Temple's inequality for a three-term power-law potential in three dimensions

(a) A particle in three dimensions has H = −∇² + V with V = r²/20 − 6/r + 6/r² (ħ²/2m = 1). E₀ is its lowest energy. Enclose E₀ from the mean and variance of H in simple states, with a proved bound on the next level.
(b) As in (a), with V = r²/5 − 6/r + 6/r².

Bounds are rounded outwards (lower ones down, upper ones up), ρ is rounded down, and energy variances are rounded up. Gaps and percentages come from the rounded numbers as printed.

(a) The ground state has no node, so work among radial states. Here ∇²ψ = ψ″ + 2ψ′/r, with weight r².

Let E₁ be the next level in this sector. The Kratzer potential V₀ = 6/r² − 9/r has levels eₙ = −81/(4(n + 3)²). Since
  r(V − V₀ − 23/16) = r³/20 − 23r/16 + 3 = (1/20)r(r − 10/3)² + (1/3)(r − 3)² + r/144 ≥ 0
min–max gives E₁ ≥ −81/64 + 23/16 = 11/64.

If E₁ ≥ ρ, then (H − E₀)(H − ρ) ≥ 0, so a state of mean energy η < ρ and variance σ² gives Temple's bounds η − σ²/(ρ − η) ≤ E₀ ≤ η. Take ρ = 1/6.

For ψ = φ = r² e^(−5r/4), (H + 25/16)ψ = (r²/20 + 3/(2r))φ. Averaging over the normalized φ², ⟨rⁿ⁺¹⟩/⟨rⁿ⟩ = 2(n + 7)/5, so ⟨1/r²⟩ = 5/24, ⟨1/r⟩ = 5/12, ⟨r⟩ = 14/5, ⟨r²⟩ = 224/25 and ⟨r⁴⟩ = 16128/125. Then
  (ψ, (H + 25/16)ψ) = ⟨r²/20 + 3/(2r)⟩ = 56/125 + 5/8 = 1073/1000
  ‖(H + 25/16)ψ‖² = ⟨r⁴/400 + 3r/20 + 9/(4r²)⟩ = 1008/3125 + 21/50 + 15/32 = 121131/100000
so η = −25/16 + 1073/1000 = −979/2000 and σ² = 121131/100000 − (1073/1000)² < 0.06. Thus E₀ ≥ −979/2000 − 0.06/(1/6 + 979/2000) > −0.581.

For ψ = (1 + r/2)φ with φ = r² e^(−3r/2), (H + 1)ψ = (r³/40 + r²/20 − 5r/8 + 7/4)φ. Averaging over the normalized φ², ⟨rⁿ⁺¹⟩/⟨rⁿ⟩ = (n + 7)/3, so ⟨r⟩ = 7/3, ⟨r²⟩ = 56/9, ⟨r³⟩ = 56/3, ⟨r⁴⟩ = 560/9, ⟨r⁵⟩ = 6160/27 and ⟨r⁶⟩ = 24640/27. Then
  ‖ψ‖² = ⟨r²/4 + r + 1⟩ = 14/9 + 7/3 + 1 = 44/9
  (ψ, (H + 1)ψ) = ⟨r⁴/80 + r³/20 − 21r²/80 + r/4 + 7/4⟩ = 7/9 + 14/15 − 49/30 + 7/12 + 7/4 = 217/90
  ‖(H + 1)ψ‖² = ⟨r⁶/1600 + r⁵/400 − 23r⁴/800 + r³/40 + 181r²/320 − 35r/16 + 49/16⟩ = 77/135 + 77/135 − 161/90 + 7/15 + 1267/360 − 245/48 + 49/16 = 35/27
so η = −1 + (217/90)/(44/9) = −223/440 and σ² = (35/27)/(44/9) − (217/440)² < 0.022. Thus E₀ ≥ −223/440 − 0.022/(1/6 + 223/440) > −0.540.

So −0.540 ≤ E₀ ≤ −0.506, a gap of 4.2% of the zero-point energy (0.803). Numerically (uncertified) E₀ ≈ −0.5169. On the same scale the lower bounds −0.581 and −0.540 miss it by 8.0% and 2.9%, and the upper bounds −0.489 and −0.506 by 3.5% and 1.4%. By Eckart's inequality the last state has a squared overlap of at least (ρ − η)/(ρ − E₀) ≥ (889/1320)/(1/6 + 0.54) ≥ 0.953 with the true one.

(b) The isotonic potential V₀ = 49r²/256 + 65/(64r²) has levels eₙ = (7/16)(4n + 17/4). Since
  r²(V − V₀ + 11/6) = 11r⁴/1280 + 11r²/6 − 6r + 319/64 = (576/319)(r − 319/192)² + 11r⁴/1280 + 53r²/1914 ≥ 0
min–max gives E₁ ≥ 231/64 − 11/6 = 341/192.

Take ρ = 7/4.

For ψ = φ = r² e^(−3r/2), (H + 9/4)ψ = (r²/5 + 3/r)φ. Averaging over the normalized φ², ⟨rⁿ⁺¹⟩/⟨rⁿ⟩ = (n + 7)/3, so ⟨1/r²⟩ = 3/10, ⟨1/r⟩ = 1/2, ⟨r⟩ = 7/3, ⟨r²⟩ = 56/9 and ⟨r⁴⟩ = 560/9. Then
  (ψ, (H + 9/4)ψ) = ⟨r²/5 + 3/r⟩ = 56/45 + 3/2 = 247/90
  ‖(H + 9/4)ψ‖² = ⟨r⁴/25 + 6r/5 + 9/r²⟩ = 112/45 + 14/5 + 27/10 = 719/90
so η = −9/4 + 247/90 = 89/180 and σ² = 719/90 − (247/90)² = 3701/8100. Thus E₀ ≥ 89/180 − (3701/8100)/(7/4 − 89/180) = 59/452 > 0.130.

For ψ = (1 + 2r)φ with φ = r² e^(−2r), Hψ = (2r³/5 + r²/5 − 8r + 16 − 6/r)φ. Averaging over the normalized φ², ⟨rⁿ⁺¹⟩/⟨rⁿ⟩ = (n + 7)/4, so ⟨1/r²⟩ = 8/15, ⟨1/r⟩ = 2/3, ⟨r⟩ = 7/4, ⟨r²⟩ = 7/2, ⟨r³⟩ = 63/8, ⟨r⁴⟩ = 315/16, ⟨r⁵⟩ = 3465/64 and ⟨r⁶⟩ = 10395/64. Then
  ‖ψ‖² = ⟨4r² + 4r + 1⟩ = 14 + 7 + 1 = 22
  (ψ, Hψ) = ⟨4r⁴/5 + 4r³/5 − 79r²/5 + 24r + 4 − 6/r⟩ = 63/4 + 63/10 − 553/10 + 42 + 4 − 4 = 35/4
  ‖Hψ‖² = ⟨4r⁶/25 + 4r⁵/25 − 159r⁴/25 + 48r³/5 + 328r²/5 − 1292r/5 + 352 − 192/r + 36/r²⟩ = 2079/80 + 693/80 − 10017/80 + 378/5 + 1148/5 − 2261/5 + 352 − 128 + 96/5 = 451/80
so η = (35/4)/22 = 35/88 and σ² = (451/80)/22 − (35/88)² < 0.0981. Thus E₀ ≥ 35/88 − 0.0981/(7/4 − 35/88) > 0.325.

So 0.325 ≤ E₀ ≤ 0.398, a gap of 5.7% of the zero-point energy (1.27). Numerically (uncertified) E₀ ≈ 0.3746. On the same scale the lower bounds 0.130 and 0.325 miss it by 19% and 3.9%, and the upper bounds 0.495 and 0.398 by 9.5% and 1.8%. By Eckart's inequality the last state has a squared overlap of at least (ρ − η)/(ρ − E₀) ≥ (119/88)/(7/4 − 0.325) ≥ 0.948 with the true one.